Ground state of 31 particles with the Yukawa repulsion exp(−3r)/r in a hard-walled disc

31 identical classical particles are confined to the disc ρ ≤ 1 in 2 dimensions. Each of the 465 pairs adds v = exp(−3r)/r, with r the straight-line distance. Enclose the lowest energy E₀ over all configurations.

Bounds, including the cost of any other n, are rounded outwards (lower ones down, upper ones up). Gaps come from the printed bounds.

The tangent in r² at r = 1.44 gives v ≥ 0.033803 − 0.011848r² (rounded outwards). All points lie in a ball of squared radius 1, so Σ_pairs r² ≤ 961, and E₀ ≥ 4.3. A regular 31-gon at ρ = 1 has the distances 0.202, 0.403, 0.599, 0.789, 0.971, 1.143, 1.303, 1.45, 1.582, 1.697, 1.796, 1.876, 1.936, 1.977, 1.997. Unrounded, they give v = 2.6934, 0.74232, 0.27714, 0.11898, 0.056024, 0.028414, 0.015410, 0.0089149, 0.0054997, 0.0036214, 0.0025487, 0.0019201, 0.0015505, 0.0013437, 0.0012506, so E₀ ≤ 122.8.

The best of 600 numerical descents (one mirror line), with its particles grouped by ρ, and with distances and energies from the unrounded positions:
particles | ρ | azimuths φ (°) | nearest r | Σv within
3 | 0.238 | 112 230 351 | 0.38 to 0.4 | 2.112
8 | 0.57 to 0.62 | 15 58 103 149 193 240 284 327 | 0.38 to 0.43 | 5.620
20 | 1 | 0 18 36 54 72 90 108 126 144 162 180 198 216 234 252 270 288 306 324 342 | 0.311 | 32.453
Pairs between rows add 8.449 (1 with 2), 3.571 (1 with 3), 21.653 (2 with 3). The total, verified and rounded up, gives E₀ ≤ 73.858.

Let K(x, x′) = Σ_m K_m(ρ, ρ′) cos m(φ − φ′). If each K_m is a positive semidefinite form in a few functions of ρ, then Σ_ij K, with i = j included, is a sum of squares. Subtracting it and sharing the one-body terms among the pairs gives E₀ ≥ 465 min [v − 2K(x, x′) + W(x) + W(x′)] with W = −K(x, x)/30. With functions adapted to the trial configuration above, a semidefinite program picks K at sampled positions, and the minimum is then bounded rigorously on small cells that cover all positions. Its dual, the relaxed optimum, is a pair distribution that no configuration need have. The table gives its (uncertified) particle count and mean ρ in zones cut midway between the rows above. Gaps are relative to 31a|v′(a)| = 76.1, with a = 0.310 the median nearest distance.
functions for m = 0, 1, … | relaxed optimum | lower bound | gap | seconds
4 2 2 1 1 1 | 4.23 at 0.38, 0.6 at 0.49, 26.17 at 1 | 44.5 | 39% | 4.7
5 3 3 2 2 2 1 1 1 | 1.35 at 0.23, 6.24 at 0.49, 23.41 at 1 | 62.5 | 15% | 5.5
6 5 4 4 3 3 3 2 2 2 1 1 1 1 | 2.31 at 0.22, 7.9 at 0.57, 20.79 at 1 | 72.27 | 2.1% | 6.2
9 7 7 6 6 5 5 4 4 3 3 3 2 2 2 1 1 1 1 1 | 2.9 at 0.23, 8.39 at 0.6, 19.71 at 1 | 73.731 | 0.17% | 17
11 9 9 8 8 8 7 7 6 6 5 5 4 4 4 3 3 3 2 2 2 1 1 1 1 1 | 2.9 at 0.23, 8.39 at 0.6, 19.71 at 1 | 73.746 | 0.15% | 33

A harmonic costs nothing on a thin ring where its own sum vanishes. On the trial's largest row, the unrounded angles give Σ_ij cos m(φ − φ′) = 1×10⁻⁵, 4×10⁻⁵, 0.004, 0.0001, 0.01, 4×10⁻⁵, 0.0002, 0.02, 0.0001, 0.0001, 0.0001, 0.05, 0.0006, 0.0002 for m = 1 to 14. Of the best kernel's gap of 0.112 (with shares from unrounded values), 24% is the trial's Σ_ij K, led by m = 0 (14%). Passing from sampled positions to whole cells loses 58%, and the rest is pairs above the minimum.

The number n of particles with ρ < 0.8125 is 11 in the trial and 11.29 in the best kernel's relaxed optimum. Once n is fixed, pairs with two, one or no particles there can have separate minima. For n = 11 a new kernel gives 55 × 0.1481292 + 220 × 0.1597995 + 190 × 0.1603697 ≥ 73.773. One more kernel is made for n = 0 to 10 together and one for n = 12 to 31 together (109 s in all), and each n takes the best bound from any kernel, the earlier ones included:
n | E, at least
0 to 8 | 75.382
9 | 74.780
10 | 74.134
11 | 73.773
12 | 73.889
13 | 74.302
14 to 31 | 74.728
Every ground state thus has n = 11, and any other n costs at least 0.031 more. In all, 73.773 ≤ E₀ ≤ 73.858, a gap of 0.11% against the tangent's 91%.